An electron and two charges in a hard spheroid

Let r₁ and r₂ be the distances from z = −0.5 and z = 0.5 on the axis. An electron is kept to r₁ + r₂ < 5, with ψ = 0 on the boundary and H = −½∇² + 1/r₁ − 2/r₂, in effective atomic units. Enclose E, the lowest level with L_z = 1, in the 3D continuum.

Bounds are rounded outwards (lower ones down, upper ones up), as are the least and greatest ratios before they are added. Gaps come from the printed numbers.

Removing the wall and the repulsion gives E ≥ −1/2.

With ξ, η = (r₁ ± r₂) and ψ = (x + iy) f(ξ)g(η), 2r₁r₂(H − ε)ψ/ψ = α(ξ) + β(η), where
  αf = (1 − ξ²)f″ − 4ξf′ − (½εξ² + ξ)f,
  βg = (η² − 1)g″ + 4ηg′ + (½εη² − 3η)g.
For positive f and g that vanish at the wall, min α + min β ≥ 0 proves E ≥ ε, and max α + max β ≤ 0 proves E ≤ ε, since (H − ε)ψ/ψ then has one sign (Barta). Put ξ = 1 + 4t in f and η = 1 − 2t in g, with derivatives in t from now on. When a quotient's numerator and denominator are expanded in t^j(1 − t)^(n − j), it is a weighted mean of the ratios of their coefficients.

At ε = 0.77:
  αf = −(½t + t²)f″ − (1 + 4t)f′ − (1.385 + 7.08t + 6.16t²)f, and a finite α needs f″(1) = −(10/3)f′(1),
  f = (1 − t)(28 − 21t + 2t³) = 28 − 49t + 21t² + 2t³ − 2t⁴,
  α = (10.22 + 12.845t − 63.8t² + 70.59t³ − 14.16t⁴ − 12.32t⁵)/(28 − 21t + 2t³),
  with ratios 10.22/28 ≈ 0.3650, 63.945/119 ≈ 0.5374, 89.78/196 ≈ 0.4581, 58.46/156 ≈ 0.3747, 38.1/60 ≈ 0.6350, 3.375/9 ≈ 0.3750.
  βg = −(t − t²)g″ − (2 − 4t)g′ − (2.615 − 4.46t − 1.54t²)g,
  g = 30 − 35t + 14t² − 2t³,
  β = (−8.45 + 1.325t + 17.49t² − 22.23t³ + 12.64t⁴ − 3.08t⁵)/(30 − 35t + 14t² − 2t³),
  with ratios −8.45/30 ≈ −0.2817, −40.925/115 ≈ −0.3559, −61.71/174 ≈ −0.3547, −46.31/130 ≈ −0.3562, −16.3/48 ≈ −0.3396, −2.305/7 ≈ −0.3293.
Since 0.365 − 0.357 > 0, E ≥ 0.77.

At ε = 0.85:
  αf = −(½t + t²)f″ − (1 + 4t)f′ − (1.425 + 7.4t + 6.8t²)f,
  f = (1 − t)(35 − 21t − 8t² + 7t³ − t⁴) = 35 − 56t + 13t² + 15t³ − 8t⁴ + t⁵,
  α = (6.125 + 11.925t − 50.2t² + 23.025t³ + 44.025t⁴ − 40.2t⁵ + 6.8t⁶)/(35 − 21t − 8t² + 7t³ − t⁴),
  with ratios 6.125/35 ≈ 0.1750, 48.675/189 ≈ 0.2575, 101.3/412 ≈ 0.2459, 63.975/465 ≈ 0.1376, 23.025/287 ≈ 0.0802, 12.5/92 ≈ 0.1359, 1.5/12 ≈ 0.1250.
  βg = −(t − t²)g″ − (2 − 4t)g′ − (2.575 − 4.3t − 1.7t²)g,
  g = 29 − 32t + 11t² − t³,
  β = (−10.675 + 13.1t + 5.375t² − 22.525t³ + 14.4t⁴ − 1.7t⁵)/(29 − 32t + 11t² − t³),
  with ratios −10.675/29 ≈ −0.3681, −40.275/113 ≈ −0.3564, −48.975/173 ≈ −0.2831, −34.55/130 ≈ −0.2658, −15.5/48 ≈ −0.3229, −2.025/7 ≈ −0.2893.
Since 0.258 − 0.265 < 0, E ≤ 0.85.

Polynomials fitted to flatten α and β do better, and are checked exactly. Numerical solutions guide the fits and each ε. The ranges are taken at ε ≈ E, and gaps are relative to the rise 1.31 above the free level for charge 2. Degree 2 gave no enclosure.
degree | range of α | range of β | lower | upper | relative gap | seconds
3 | 0.52 | 0.0082 | 0.71 | 1.00 | 0.22 | 0.2
4 | 0.048 | 0.0010 | 0.794 | 0.817 | 0.018 | 0.2
6 | 0.016 | 2.4e-6 | 0.8053 | 0.8109 | 0.0043 | 0.2
8 | 0.0016 | 2.4e-9 | 0.80826 | 0.80878 | 4.0e-4 | 0.1
11 | 5.1e-5 | 9.2e-14 | 0.808518 | 0.808535 | 1.3e-5 | 0.2
15 | 4.3e-7 | 1.1e-15 | 0.80852643 | 0.80852658 | 1.1e-7 | 0.2
α and β approach the separation constants 0.3304 and −0.3304 (uncertified).

Scaling the wall and both foci together:
focus's z | lower | upper
0.35 | 2.24063 | 2.24064
0.45 | 1.12119 | 1.12120
0.5 | 0.80852 | 0.80853
0.7 | 0.19193 | 0.19194